Frenkel–Kontorova chain in the potential 0.2(1 − cos x)

An infinite classical chain has atoms at real positions xᵢ, measured as phases of the substrate (radians in H), and H = Σ [W(xᵢ₊₁ − xᵢ) + V(xᵢ)], with W(d) = (d − a)²/2 and V(x) = 0.2(1 − cos x). Bound the least energy per site, E₀, over all configurations and mean spacings, for a = 45°, 70°, 80°, 115°, 150° and 170°.

Bounds are rounded outwards (lower ones down, upper ones up). Gaps come from the printed bounds.

Give the link from x to y the energy W(y − x) + (V(x) + V(y))/2 + u(y) − u(x). For any bounded u the last two terms telescope, so the cheapest link bounds E₀ from below. The symmetry (x, y) → (−y, −x) allows an odd u, so take u = Σ bₘ sin mx, with m = 1 to n. A linear program chooses the bₘ, and interval arithmetic on a refined grid, with a bound on the curvature between its points, proves each minimum. By periodicity only |y − x − a| ≤ π matters.

For a = 45°, the trial state, from a search of periodic ones, has 17 relaxed values of x (not listed) and repeats 720° further on, a mean step of 42.4°. It gives E₀ ≤ 0.18238, while states with mean steps of 51.4° and 60° lie 5.9% and 23% higher (such comparisons use unrounded energies, and omit rivals with periods over 7 sites, which can lie closer or slightly lower). With u = 0 a cheapest link runs from about −21° to 21°, and changes sin x by 0.72, which a chain cannot do on average. Percentages are relative to the upper bound.

n | bₘ | lower bound | gap
0 | – | 0.0145 | 92%
1 | 0.24 | 0.1653 | 9.4%
2 | 0.2449, 0.0124 | 0.18001 | 1.3%
3 | 0.24471, 0.01265, 0.00132 | 0.18194 | 0.24%
5 | not listed | 0.18235 | 0.016%

For a = 70°, the trial state has 26 relaxed values of x (not listed) and repeats 1800° further on, a mean step of 69.2°. It gives E₀ ≤ 0.19238, while states with mean steps of 72° and 60° lie 0.53% and 6.7% higher. With u = 0 a cheapest link runs from about −33° to 33°, and changes sin x by 1.1.

n | bₘ | lower bound | gap
0 | – | 0.0345 | 82%
1 | 0.143 | 0.18460 | 4.0%
2 | 0.14305, 0.00407 | 0.19211 | 0.14%

For a = 80°, the trial state takes x = 0.2°, 73.5°, 157.7°, 246.3°, 324.5°, 395.9°, 474.1°, 562.7°, 646.9° and repeats 720° further on, a mean step of 80°. It gives E₀ ≤ 0.19397, while states with mean steps of 72° and 90° lie 4.4% and 8.4% higher. With u = 0 a cheapest link runs from about −38° to 38°, and changes sin x by 1.2.

n | bₘ | lower bound | gap
0 | – | 0.0448 | 77%
1 | 0.119 | 0.18771 | 3.2%
2 | 0.1193, 0.0031 | 0.19380 | 0.088%

For a = 115°, the trial state has 22 relaxed values of x (not listed) and repeats 2520° further on, a mean step of 114.5°. It gives E₀ ≤ 0.19650, while states with mean steps of 120° and 102.9° lie 2.0% and 11% higher. With u = 0 a cheapest link runs from about −55° to 55°, and changes sin x by 1.6.

n | bₘ | lower bound | gap
0 | – | 0.0890 | 55%
1 | 0.0637 | 0.19296 | 1.8%
2 | 0.0636, 0.0019 | 0.19636 | 0.071%

For a = 150°, the trial state has 12 relaxed values of x (not listed) and repeats 1800° further on, a mean step of 150°. It gives E₀ ≤ 0.19732, while states with mean steps of 154.3° and 144° lie 1.4% and 2.7% higher. With u = 0 a cheapest link runs from about −72° to 72°, and changes sin x by 1.9.

n | bₘ | lower bound | gap
0 | – | 0.1436 | 27%
1 | 0.0268 | 0.19463 | 1.4%
2 | 0.0266, 0.0026 | 0.19704 | 0.14%

For a = 170°, the trial state has 19 relaxed values of x (not listed) and repeats 3240° further on, a mean step of 170.5°. It gives E₀ ≤ 0.19747, while states with mean steps of 180° and 154.3° lie 6.5% and 19% higher. With u = 0 a cheapest link runs from about −82° to 82°, and changes sin x by 2.0.

n | bₘ | lower bound | gap
0 | – | 0.1776 | 10%
1 | 0.0087 | 0.19486 | 1.3%
2 | 0.00826, 0.00620 | 0.19678 | 0.35%
3 | 0.0084, 0.0072, 0.0004 | 0.19734 | 0.066%

The lower bounds took 2 s.